A sum of squares for free fermions on an open ladder of three rungs

The c are fermion operators, and n = c†c. There are N particles. Enclose the lowest eigenvalue E₀ of
  (a) H = −n₃ − n₄ − (3c†₁c₂ + c†₁c₃ + c†₂c₄ + c†₃c₄ + c†₃c₅ + c†₄c₆ + 3c†₅c₆ + h.c.); N = 2
  (b) H = n₃ + n₄ − (c†₁c₂ + c†₁c₃ + c†₂c₄ + c†₃c₄ + c†₃c₅ + c†₄c₆ + c†₅c₆ + h.c.); N = 2

(a) The aim is to write the energy as a constant plus squares A†A, whose means cannot be negative. H is unchanged by complex conjugation and the site permutations (1 5)(2 6) and (1 2)(3 4)(5 6). Average the ground state over the group that these generate, and write ≃ between operators that then have equal means. Then H ≃ −2n₃ − 12c†₁c₂ − 8c†₁c₃ − 2c†₃c₄. Take
  A₁ = c₃ − c₄ − 4c₅ + 4c₆
    A₁†A₁ = n₃ + n₄ + 16n₅ + 16n₆ − (c†₃c₄ + 4c†₃c₅ − 4c†₃c₆ − 4c†₄c₅ + 4c†₄c₆ + 16c†₅c₆ + h.c.) ≃ 32n₁ + 2n₃ − 32c†₁c₂ − 16c†₁c₃ + 16c†₁c₄ − 2c†₃c₄
  A₂ = c₃ − c₄
    A₂†A₂ = n₃ + n₄ − (c†₃c₄ + h.c.) ≃ 2n₃ − 2c†₃c₄
  A₃ = c†₃ + c†₄ + 2c†₅ + 2c†₆
    A₃†A₃ = 10 − n₃ − n₄ − 4n₅ − 4n₆ − (c†₃c₄ + 2c†₃c₅ + 2c†₃c₆ + 2c†₄c₅ + 2c†₄c₆ + 4c†₅c₆ + h.c.) ≃ 10 − 8n₁ − 2n₃ − 8c†₁c₂ − 8c†₁c₃ − 8c†₁c₄ − 2c†₃c₄
  (Σn − 2) ≃ −2 + 4n₁ + 2n₃, whose mean is 0
Let W = A₁†A₁ + A₂†A₂ + 2A₃†A₃ − 4(Σn − 2), and compare it with the energy term by term:
operator | coefficient in W | in 4H
c†₁c₂ | −32 + 2·(−8) = −48 | −48
c†₁c₃ | −16 + 2·(−8) = −32 | −32
c†₃c₄ | −2 − 2 + 2·(−2) = −8 | −8
n₃ | 2 + 2 + 2·(−2) − 4·2 = −8 | −8
c†₁c₄ | 16 + 2·(−8) = 0 | 0
n₁ | 32 + 2·(−8) − 4·4 = 0 | 0
1 | 2·10 − 4·(−2) = 28 | 0
So 4H ≃ W − 28. As ⟨W⟩ ≥ 0, E₀ ≥ −7.

For an upper bound, take the state (unnormalized; a ket lists its sites' occupations, and its own creation operators stand in the order of those sites):
  |101000⟩ + |100100⟩ + 2|100010⟩ + 2|100001⟩ + |011000⟩ + |010100⟩ + 2|010010⟩ + 2|010001⟩ + |001010⟩ + |001001⟩ + |000110⟩ + |000101⟩ on sites 1, 2, 3, 4, 5 and 6, with ⟨c†₁c₂⟩ = ⟨c†₅c₆⟩ = 5/12, ⟨c†₁c₃⟩ = ⟨c†₂c₄⟩ = ⟨c†₃c₄⟩ = ⟨c†₃c₅⟩ = ⟨c†₄c₆⟩ = ⟨n₃⟩ = ⟨n₄⟩ = 1/6
This gives −12·(5/12) − 10·(1/6) = −20/3 from the hopping and −2·(1/6) = −1/3 from the site terms. So ⟨H⟩ = −7. The bounds meet, so E₀ = −7.

(b) Average as before. Then H ≃ 2n₃ − 4c†₁c₂ − 8c†₁c₃ − 2c†₃c₄. Take
  A₁ = 2c₁ + 2c₂ − 11c₃ + 3c₄ + 9c₅ − 5c₆
    A₁†A₁ = 4n₁ + 4n₂ + 121n₃ + 9n₄ + 81n₅ + 25n₆ + (4c†₁c₂ − 22c†₁c₃ + 6c†₁c₄ + 18c†₁c₅ − 10c†₁c₆ − 22c†₂c₃ + 6c†₂c₄ + 18c†₂c₅ − 10c†₂c₆ − 33c†₃c₄ − 99c†₃c₅ + 55c†₃c₆ + 27c†₄c₅ − 15c†₄c₆ − 45c†₅c₆ + h.c.) ≃ 114n₁ + 130n₃ − 82c†₁c₂ − 260c†₁c₃ + 132c†₁c₄ + 16c†₁c₅ + 16c†₁c₆ − 66c†₃c₄
  A₂ = 8c†₁ + 7c†₂ + 3c†₃ + 5c†₄ + c†₅
    A₂†A₂ = 148 − 64n₁ − 49n₂ − 9n₃ − 25n₄ − n₅ − (56c†₁c₂ + 24c†₁c₃ + 40c†₁c₄ + 8c†₁c₅ + 21c†₂c₃ + 35c†₂c₄ + 7c†₂c₅ + 15c†₃c₄ + 3c†₃c₅ + 5c†₄c₅ + h.c.) ≃ 148 − 114n₁ − 34n₃ − 112c†₁c₂ − 124c†₁c₃ − 132c†₁c₄ − 16c†₁c₅ − 14c†₁c₆ − 30c†₃c₄
Let W = A₁†A₁ + A₂†A₂:
operator | in W | in 48H
c†₁c₂ | −82 − 112 = −194 | −192
c†₁c₃ | −260 − 124 = −384 | −384
c†₃c₄ | −66 − 30 = −96 | −96
n₃ | 130 − 34 = 96 | 96
n₁ | 114 − 114 = 0 | 0
c†₁c₄ | 132 − 132 = 0 | 0
c†₁c₅ | 16 − 16 = 0 | 0
c†₁c₆ | 16 − 14 = 2 | 0
1 | 148 | 0
So 48H ≃ W − 148 + 2c†₁c₂ − 2c†₁c₆. As ⟨W⟩ ≥ 0 and products of n's have means in [0, 1] and the other terms in [−½, ½], E₀ ≥ (−148 − 1 − 1)/48 = −25/8 = −3.125.

For an upper bound, take the state:
  |101000⟩ + |100100⟩ + 2|100010⟩ + 2|100001⟩ + |011000⟩ + |010100⟩ + 2|010010⟩ + 2|010001⟩ + |001010⟩ + |001001⟩ + |000110⟩ + |000101⟩ on sites 1, 2, 3, 4, 5 and 6, with ⟨c†₁c₂⟩ = ⟨c†₅c₆⟩ = 5/12, ⟨c†₁c₃⟩ = ⟨c†₂c₄⟩ = ⟨c†₃c₄⟩ = ⟨c†₃c₅⟩ = ⟨c†₄c₆⟩ = ⟨n₃⟩ = ⟨n₄⟩ = 1/6
This gives −4·(5/12) − 10·(1/6) = −10/3 from the hopping and 2·(1/6) = 1/3 from the site terms. So ⟨H⟩ = −3.

Hence −3.125 ≤ E₀ ≤ −3, a gap of 3.8% of the energy that the trial state gains by hopping (3.333). Numerically (uncertified) E₀ ≈ −3.0000, so the lower bound has all of the slack. Of the unrounded lower bound's slack in the ground state, in shares rounded to add up, the squares in turn hold 0%, 50%, and the leftover terms 50%.